Two fermions and an impurity in a one-dimensional trap

Two identical fermions A of mass 2 and an atom B of mass 1 move on a continuous line, each in a harmonic trap with ħ = ω = 1. Pairs repel by gδ(x − x′), with g(AB) = 0.5. E is the third level of odd parity of the internal motion, without the centre of mass's ½.

Bounds are rounded outwards (lower ones down, upper ones up). Gaps come from the printed numbers.

In mass-scaled coordinates this is a plane oscillator, where a pair of reduced mass μ makes a δ line of strength γ = g√μ: 0.5√(2/3) = 0.40825 for AB. Each ordering fills a wedge of angle φ, with cos²φ = 1 × (2/3)/2² = 1/6 (65.905°) for AAB and cos²φ = (2/3) × (2/3)/1² = 4/9 (48.190°) for ABA. Free levels are 2, 4, 4, 6, 6, 6, 8, 8, …, and hard cores on all three pairs give 3 + 180°/65.905° in AAB, so 4 ≤ E ≤ 5.732.

In the free states with (2, 1) and (0, 3) quanta along and across AA, √π V = 2 × 0.40825 × [[25/144, 0.2606], [0.2606, 0.6134]] ≈ [[0.142, 0.213], [0.213, 0.501]], with eigenvalues 0.043 and 0.600, so first order estimates 4 + 0.600/√π = 4.339.

Weinstein weakens each line by letting it act on only n Hermite modes. With G their free resolvent, each negative eigenvalue of 1/γ + G(ε) is a level lifted above ε. Take ε = 4.06 and the mode x exp(−x²/2), which leaves 2.56 for the motion across. On one line G = Γ(−1.03)/2Γ(−0.53) = −4.6342. Between lines whose directions differ by θ, √π G = Σⱼ C(2j, j) 4⁻ʲ cos²ʲ⁻¹θ (cos²θ − 2j sin²θ)/(2j + 2 − ε):
AB and the other AB, θ = 180° − 48.190°: −√(4/9) × [−1/2.06 + (1/3)/0.06 − (8/27)/1.94 − (130/729)/3.94 − (70/729)/5.94 + …], so the whole series gives G = −1.8226.
On the normalized difference of the AB modes, 1/γ + G = 2.4495 − 4.6342 + 1.8226 ≈ −0.36. Of three free levels under 4.06, two can stay, so E ≥ 4.06. At 4.11, 0.838 lifts zero of three, too few.

Rayleigh–Ritz with polynomials in each wedge's polar coordinates gives upper bounds. Gaps are relative to the shift from 4, about 0.303.
n | trial functions | lower | upper | gap | time
1 | hard cores | 4.06 | 5.74 | 554% | 40 ms
2 | 12 | 4.30 | 4.58 | 92% | 50 ms
4 | 40 | 4.303031 | 4.303089 | 0.019% | 50 ms
8 | 84 | 4.3030724 | 4.3030783 | 0.0019% | 80 ms
16 | 180 | 4.30307740 | 4.30307827 | 0.00029% | 0.14 s
So 4.30307740 ≤ E ≤ 4.30307827.

The same methods enclose the other low levels of this symmetry.
level | free | bounds (lower at n = 8) | all cores hard
lowest | 2 | [2.342276, 2.342279] | 1 + 180°/65.905° ≈ 3.731 in AAB
second | 4 | [4.025399, 4.025400] | 1 + 180°/48.190° ≈ 4.735 in ABA
fourth | 6 | [6.020790, 6.020791] | 1 + 360°/65.905° ≈ 6.462 in AAB
fifth | 6 | [6.054312, 6.054313] | 3 + 180°/48.190° ≈ 6.735 in ABA
sixth | 6 | [6.277911, 6.277923] | 5 + 180°/65.905° ≈ 7.731 in AAB

Scaling all couplings:
g(AB) | lower at n = 16 | upper
0.05 | 4.0334595 | 4.0334596
0.25 | 4.1600362 | 4.1600364
1 | 4.5452668 | 4.5452716
5 | 5.368028 | 5.368065